The best order of 8 unequal line charges in a linear harmonic trap

8 classical particles move on the x axis: 3 of kind A (charge q = 1, trap energy 0.5x² + 0.1x), 2 of kind B (charge q = 1, trap energy 0.5x² − 0.2x), 1 of kind C (charge q = 2, trap energy x² − 0.4x) and 2 of kind D (charge q = 4, trap energy 2x² + 0.4x). A pair at distance r adds −qq′ ln r. Find the order in the ground state, and enclose its energy E₀.

Bounds, including the cost of other orders, are rounded outwards (lower ones down, upper ones up), and the closest rival's energy down and its slack up. Percentages come from the printed bounds.

In a fixed order each pair energy is convex in x′ − x, so it lies above its tangent at trial positions, a constant force qq′/r. The particles then decouple. With G the net force on one from the others and the linear term, minimizing kx²/2 − Gx, where k = q, gives E ≥ E_trial − Σ (kx − G)²/(2k) for that whole order. Take AAADDCBB at −4.45, −3.58, −2.81, −1.38, 0.74, 2.52, 3.59, 4.48. For each later particle, a row gives the distance, the pair energy and the force on that particle.
A₁ | 0.87, 0.139262, 1.1494 | 1.64, −0.494696, 0.6098 | 3.07, −4.48671, 1.3029 | 5.19, −6.586935, 0.7707 | 6.97, −3.88323, 0.2869 | 8.04, −2.084429, 0.1244 | 8.93, −2.189416, 0.112
A₂ | 0.77, 0.261365, 1.2987 | 2.2, −3.153829, 1.8182 | 4.32, −5.853022, 0.9259 | 6.1, −3.616578, 0.3279 | 7.17, −1.969906, 0.1395 | 8.06, −2.086914, 0.1241
A₃ | 1.43, −1.430698, 2.7972 | 3.55, −5.06779, 1.1268 | 5.33, −3.346702, 0.3752 | 6.4, −1.856298, 0.1563 | 7.29, −1.986504, 0.1372
D₄ | 2.12, −12.022657, 7.5472 | 3.9, −10.887812, 2.0513 | 4.97, −6.413679, 0.8048 | 5.86, −7.072598, 0.6826
D₅ | 1.78, −4.612907, 4.4944 | 2.85, −4.189276, 1.4035 | 3.74, −5.276342, 1.0695
C₆ | 1.07, −0.135317, 1.8692 | 1.96, −1.345889, 1.0204
B₇ | 0.89, 0.116534, 1.1236
particle | G | kx | slack
A₁ | −4.4561 | −4.45 | 1.9×10⁻⁵
A₂ | −3.5849 | −3.58 | 1.2×10⁻⁵
A₃ | −2.7842 | −2.81 | 0.00033
D₄ | −5.5676 | −5.52 | 0.00028
D₅ | 3.0032 | 2.96 | 0.00023
C₆ | 5.0461 | 5.04 | 9.3×10⁻⁶
B₇ | 3.5741 | 3.59 | 0.00013
B₈ | 4.4694 | 4.48 | 5.6×10⁻⁵
The rows' pair energies sum to −19.586154 − 16.418884 − 13.687992 − 36.396746 − 14.078525 − 1.481206 + 0.116534, and the trap adds 44.029150. The minimum for AAADDCBB is therefore in [−57.5049, −57.5038].

trial for AAADDCBB | lower | upper | gap/(Σ_pairs qq′)
equal spacing 1.3 from −4.65, matched to the equilibrium | −74 | −51 | 25%
equilibrium rounded to 0.1 | −57.535 | −57.489 | 0.050%
equilibrium rounded to 0.01 | −57.5049 | −57.5038 | 0.0012%
equilibrium rounded to 0.001 | −57.504076 | −57.504064 | 1.3×10⁻⁵%
Here Σ_pairs qq′ = 92.

The closest rival, AAADDBCB, taken at −4.45, −3.58, −2.81, −1.38, 0.74, 2.2, 3.24, 4.44, has the unbalanced forces −0.006, −0.004, 0.026, −0.045, −0.01, 0.011, −0.008, 0.017, so it can't go below its energy less its slack, −57.4686 − 0.0009 = −57.4695. Certifying all 1680 orders at their equilibria, in interval arithmetic, took 2.8 s. The table has the lowest 14 and the highest two.
rank | order | spacings | E, at least
1 | AAADDCBB | 0.87, 0.77, 1.42, 2.13, 1.78, 1.07, 0.89 | −57.504067
2 | AAADDBCB | 0.87, 0.77, 1.42, 2.12, 1.46, 1.04, 1.21 | −57.4688
3 | AADDACBB | 0.91, 1.53, 2.14, 1.37, 1.02, 1.05, 0.88 | −57.4331
4 | AADADCBB | 0.91, 1.52, 1.38, 1.37, 1.77, 1.06, 0.89 | −57.4189
5 | AADADBCB | 0.91, 1.52, 1.38, 1.36, 1.45, 1.04, 1.20 | −57.383
6 | AADDABCB | 0.91, 1.53, 2.14, 1.36, 0.74, 1.00, 1.19 | −57.373
7 | AAADDBBC | 0.87, 0.77, 1.42, 2.12, 1.45, 0.74, 1.09 | −57.333
8 | AADADBBC | 0.91, 1.52, 1.38, 1.36, 1.44, 0.74, 1.09 | −57.246
9 | AADDABBC | 0.91, 1.53, 2.14, 1.35, 0.73, 0.71, 1.07 | −57.228
10 | ADADACBB | 1.73, 1.42, 1.37, 1.36, 1.02, 1.04, 0.88 | −57.220
11 | AADDBACB | 0.91, 1.53, 2.14, 1.39, 0.67, 1.03, 1.20 | −57.162
12 | ADADABCB | 1.73, 1.42, 1.36, 1.35, 0.74, 1.00, 1.19 | −57.159
13 | ADAADCBB | 1.72, 1.37, 0.68, 1.32, 1.76, 1.06, 0.89 | −57.136
14 | ADDAACBB | 1.74, 2.18, 1.32, 0.68, 0.98, 1.03, 0.88 | −57.131
1679 | BCBAAADD | 1.14, 0.92, 0.59, 0.60, 0.62, 1.27, 2.23 | −48.58
1680 | CBBAAADD | 1.01, 0.65, 0.59, 0.60, 0.62, 1.27, 2.23 | −48.42
The first equilibrium's energy is at most −57.504066. So −57.504067 ≤ E₀ ≤ −57.504066, and the ground state is AAADDCBB. Any other order costs at least 0.035 more, about 0.038% of Σ_pairs qq′.